Slowest relaxation of a stirred mixture of 4 species

N particles react by
A + C ⇌ 2B, k = 1 forward, 2 back
A + D ⇌ B + C, k = 1 forward, 1 back
B + D ⇌ 2C, k = 2 forward, 1 back
at rates k·nn′/N, or k·n(n − 1)/N for like reactants. Bound the master equation's least nonzero decay rate Δ, over all compositions, as N → ∞.

All bounds are rounded outwards (lower ones down, upper ones up). The percentage width comes from the printed bounds.

Write dp/dt = −Hp/N. Detailed balance holds at A:B:C:D = 1:1:2:2, so H is similar to a sum of positive terms hᵢⱼ, one for each pair of particles. It conserves n(B) + 2n(C) + 3n(D). Two particles: H = [[1,−4], [−1,4]] on AC,BB; H = [[1,−1], [−1,1]] on AD,BC; H = [[2,−2], [−2,2]] on BD,CC; and H = 0 on any other pair. So a pair term has norm 5.

Upper bounds. The fractions obey a′ = −ac − ad + 2b² + bc, b′ = 2ac + ad − 4b² − bc − 2bd + c², c′ = −ac + ad + 2b² − bc + 4bd − 2c², d′ = −ad + bc − 2bd + c². Near an equilibrium, linear observables are eigenfunctions up to an error of order 1/√N, so each nonzero eigenvalue x of the linearized dynamics is at least Δ. Among the species present, its matrix is minus the Jacobian. For absent species it is instead minus the rate matrix of one such particle in that background, which counts as lost when a reaction leaves two of them. A search for equilibria with low x gave these examples. By composition A:B:C:D,
1:0:0:0 has [[0,0,0,0], [0,0,0,0], [0,0,1,0], [0,0,0,1]], x²(x − 1)² = 0, so Δ ≤ 1.
0:0:0:1 has [[1,0,0,0], [0,2,0,0], [0,0,0,0], [0,0,0,0]], x²(x − 1)(x − 2) = 0, so Δ ≤ 1.
1:6:72:432 has [[504,−96,−5,1], [−576,984,−140,11], [−360,−1680,295,−25], [432,792,−150,13]]/511, x²(261121x² − 917756x + 652885) = 0, so Δ ≤ 0.9906.
1:1:2:2 has [[4,−6,0,1], [−6,14,−5,1], [0,−10,10,−5], [2,2,−5,3]]/6, x²(36x² − 186x + 205) = 0, so Δ ≤ (31 − √141)/12 ≤ 1.594.
1:2:8:16 has [[24,−16,−1,1], [−32,56,−16,3], [−8,−64,35,−9], [16,24,−18,5]]/27, x²(81x² − 360x + 325) = 0, so Δ ≤ (20 − 5√3)/9 ≤ 1.260.

Lower bounds. H² sums products of pair terms that coincide (≥ 0), share one particle (T) or are disjoint (R ≥ 0). If T + tR ≥ κH for n particles and some fixed t, averaging over the n-subsets of N particles gives T + tR(n − 3)/(N − 3) ≥ κH(N − 2)/(n − 2). For large N the left side is at most H², so Δ ≥ κ/(n − 2). For n = 3, κ is the least generalized eigenvalue away from the zero mode. On the classes of connected states on which H acts:
AAC,ABB: H = [[2,−4], [−2,4]], T = [[2,−4], [−2,4]], κ = 1
AAD,ABC,BBB: H = [[2,−1,0], [−2,2,−12], [0,−1,12]], T = [[2,−2,12], [−4,11,−108], [2,−9,96]], κ² − 9κ + 7 = 0, κ = (9 − √53)/2
ABD,ACC,BBC: H = [[3,−2,−2], [−2,4,−4], [−1,−2,6]], T = [[5,−2,−6], [−2,10,−16], [−3,−8,22]], 4κ² − 21κ + 23 = 0, κ = (21 − √73)/8
ACD,BBD,BCC: H = [[2,−4,−2], [−1,8,−2], [−1,−4,4]], T = [[3,−12,0], [−3,40,−14], [0,−28,14]], 3κ² − 20κ + 21 = 0, κ = (10 − √37)/3
ADD,BCD,CCC: H = [[2,−1,0], [−2,3,−6], [0,−2,6]], T = [[2,−3,6], [−6,13,−30], [4,−10,24]], κ² − 5κ + 2 = 0, κ = (5 − √17)/2
BDD,CCD: H = [[4,−2], [−4,2]], T = [[8,−4], [−8,4]], κ = 2
So Δ ≥ 0.438.
For n = 4, t = 1, κ is the least generalized eigenvalue away from the zero mode. On the classes of connected states on which H acts:
AAAC,AABB: H = [[3,−4], [−3,4]], T + R = [[6,−8], [−6,8]], κ = 2
AAAD,AABC,ABBB: H = [[3,−1,0], [−3,3,−12], [0,−2,12]], T + R = [[6,−4,12], [−12,24,−120], [6,−20,108]], κ² − 11κ + 16 = 0, κ = (11 − √57)/2
AABD,AACC,ABBC,BBBB: H = [[4,−2,−2,0], [−2,6,−4,0], [−2,−4,7,−24], [0,0,−1,24]], T + R = [[12,−4,−10,48], [−4,28,−28,96], [−10,−28,64,−624], [2,4,−26,480]], 5κ³ − 142κ² + 890κ − 1508 = 0, κ = 2.896
AACD,ABBD,ABCC,BBBC: H = [[4,−4,−2,0], [−2,9,−2,−3], [−2,−4,6,−12], [0,−1,−2,15]], T + R = [[14,−24,−8,36], [−12,62,−12,−42], [−8,−24,50,−180], [6,−14,−30,186]], 17κ³ − 381κ² + 2409κ − 4098 = 0, κ = 2.751
AADD,ABCD,ACCC,BBBD,BBCC: H = [[4,−1,0,0,0], [−4,5,−6,−12,−4], [0,−2,9,0,−4], [0,−1,0,18,−2], [0,−1,−3,−6,10]], T + R = [[12,−7,6,12,4], [−28,40,−48,−192,−4], [8,−16,66,48,−48], [4,−16,12,264,−44], [4,−1,−36,−132,92]], 18κ⁴ − 571κ³ + 5947κ² − 23838κ + 28344 = 0, κ = 2.028
ABDD,ACCD,BBCD,BCCC: H = [[6,−2,−2,0], [−4,5,−4,−3], [−2,−2,10,−6], [0,−1,−4,9]], T + R = [[28,−10,−20,18], [−20,24,−20,−12], [−20,−10,96,−84], [12,−4,−56,78]], 15κ³ − 289κ² + 1618κ − 2764 = 0, κ = 3.487
ACDD,BBDD,BCCD,CCCC: H = [[3,−4,−2,0], [−1,12,−2,0], [−2,−8,6,−12], [0,0,−2,12]], T + R = [[8,−24,−6,24], [−6,112,−26,24], [−6,−104,60,−168], [4,16,−28,120]], 2κ³ − 44κ² + 271κ − 374 = 0, κ = 1.934
ADDD,BCDD,CCCD: H = [[3,−1,0], [−3,5,−6], [0,−4,6]], T + R = [[6,−6,6], [−18,34,−42], [12,−28,36]], κ² − 8κ + 8 = 0, κ = 4 − 2√2
BDDD,CCDD: H = [[6,−2], [−6,2]], T + R = [[24,−8], [−24,8]], κ = 4
So Δ ≥ 0.585.

Lower bounds on Δ as n grows. Knabe's version uses only the n-particle gap ε and the pair term's norm, and the other columns are κ/(n − 2):
n | largest matrix | gap ε of H ≥ | Knabe (ε − 5)/(n − 2) | t = 0 | t = 1 | t = 100 | seconds
3 | 3 | 2.627 | none | 0.438 | 0.438 | 0.438 | 0.05
4 | 5 | 3.394 | none | 0.585 | 0.585 | 0.585 | 0.07
5 | 6 | 4.227 | none | 2/3 | 2/3 | 2/3 | 0.1
7 | 10 | 6 | 1/5 | 0.756 | 0.756 | 0.756 | 0.1
10 | 18 | 8.788 | 0.4735 | 0.824 | 0.824 | 0.824 | 0.2
15 | 36 | 13.58 | 0.66 | 0.872 | 0.872 | 0.872 | 0.4
25 | 91 | 23.07 | 0.785 | 0.894 | 0.894 | 0.894 | 1

So 0.894 ≤ Δ ≤ 0.9906, a width of 9.8% of the upper bound. A worst state (uncertified) at n = 25, t = 100 has mean composition 95:1:<1:4%, against <1:1:14:85% for the best equilibrium above.